Closed-form bounds for a C₁₂H₁₂ non-Kekulé diradical with one square in the Hubbard model

The molecule is C₁₂H₁₂, with the SMILES [CH2]C(=C)C(=C)C([CH2])=CC1=CC=C1. Its 12 carbons, numbered in that order, have one π orbital each, and the 12 bonds are 1–2–3, 4–5, 6–7, 8–9–10–11–12, 2–4, 4–6, 6–8 and 9–12. The Hamiltonian is H = −t Σ hᵢⱼ + U Σ nᵢ↑nᵢ↓, where hᵢⱼ = Σσ (c†ᵢσ cⱼσ + h.c.) hops along a bond. Here t = 1 and U = 2.4, so energies are in units of t.

We bracket E₀, the lowest energy of this finite lattice model with 12 π electrons, from the bond graph and its spectrum. Working figures are rounded, while bounds come from interval arithmetic.

Bounds are rounded outwards (lower ones down, upper ones up), and working figures to the nearest. Gaps and percentages come from the printed bounds, and a percentage after “at least” is rounded down.

The graph is bipartite, with the seven atoms 1, 3, 4, 7, 8, 10 and 12 on one sublattice and five on the other, so by Lieb's theorem the ground state has spin 1. Its adjacency matrix A has two zero eigenvalues, and the others are ±x, where y = x² solves y⁵ − 12y⁴ + 48y³ − 72y² + 34y − 4 = 0. So x = 2.2716, 2.0323, 1.4142, 0.7309 and 0.4191. Dropping the repulsion gives E₀ ≥ −2Σx ≥ −13.737.

At half filling the repulsion equals 1.2Σ(nᵢ − 1)². Give each atom all of its repulsion and half of each hop. Its d neighbours act as one orbital with hopping √d/2, so that star's lowest energy is 0.6 − √(0.36 + d). With four of degree 1, four of degree 2 and four of degree 3, E₀ ≥ −4×0.5662 − 4×0.9363 − 4×1.2331 = −10.9424.

Langer and Mattis's bound splits H − 7.2 by spin, into two copies of Tσ + 0.6Σsᵢ(nᵢσ − ½), where Tσ is one spin's hopping and sᵢ = 2nᵢ,−σ − 1 = ±1 is conserved. With s the diagonal matrix of those signs, each is at least −½tr√(A² + 0.36 − 0.6(As + sA)). Changing sign on one sublattice reverses only the last term, so by concavity it can be dropped:
E₀ ≥ 7.2 − tr√(A² + 0.36) ≈ 7.2 − 2(2.3495 + 2.1190 + 1.5362 + 0.9456 + 0.7319) − 2×0.6 = −9.3644, and the certified bound is E₀ ≥ −9.365.

For upper bounds, let the two spins fill the negative levels of −A with opposite staggered potentials ±Δ. At Δ = 0.7, with ω = √(x² + Δ²), each eigenvalue ±x contributes −x²/ω to the hopping energy and Δ/ω to the total staggered moment.

x | eigenvalues | ω | x²/ω | Δ/ω
2.2716 | 2 | 2.377 | 2.171 | 0.294
2.0323 | 2 | 2.149 | 1.922 | 0.326
1.4142 | 2 | 1.578 | 1.267 | 0.444
0.7309 | 2 | 1.012 | 0.528 | 0.692
0.4191 | 2 | 0.816 | 0.215 | 0.858
0.0000 | 2 | 0.700 | 0.000 | 1.000

The hopping energy is −12.206, and the moment per atom is m = 0.6023. Each atom's double occupancy is (1 − mᵢ²)/4, and uneven moments only lower the total, so this spin-density wave's repulsion is at most 7.2(1 − m²) ≈ 4.588, and E₀ ≤ −7.617. A self-consistent unrestricted determinant reaches −7.734, with |n↑ − n↓| = 0.76 (1, 3), 0.72 (7), 0.69 (5, 10, 12), 0.62 (11), 0.53 (8), 0.48 (9), 0.42 (4) and 0.39 (2, 6) on the atoms in brackets.

A product of singlets puts the two-electron ground state on 2–3, 4–5, 6–8, 9–12 and 10–11 (1.2 − √5.44 = −1.1324 each), and leaves one electron on each of atoms 1 and 7. The other seven bonds average to zero, so E₀ ≤ −5.661.

With the unrestricted determinant, −9.365 ≤ E₀ ≤ −7.734, a gap of 21% of that state's binding energy from separate atoms. A Lanczos vector over 627,264 determinants reaches −8.519, so at least 48% of that gap is on the upper side. Redoing the closed-form constructions at other U gives:

U | E₀ ≥ | ≤ spin-density wave | ≤ product of singlets | gap to the best of these
0.5 | −12.570 | −12.289 | −8.827 | 2.3%
1 | −11.560 | −10.878 | −7.807 | 6.3%
2 | −9.914 | −8.415 | −6.180 | 18%
4 | −7.604 | −5.347 | −4.142 | 42%
8 | −5.001 | −2.909 | −2.360 | 72%
16 | −2.835 | −1.488 | −1.231 | 91%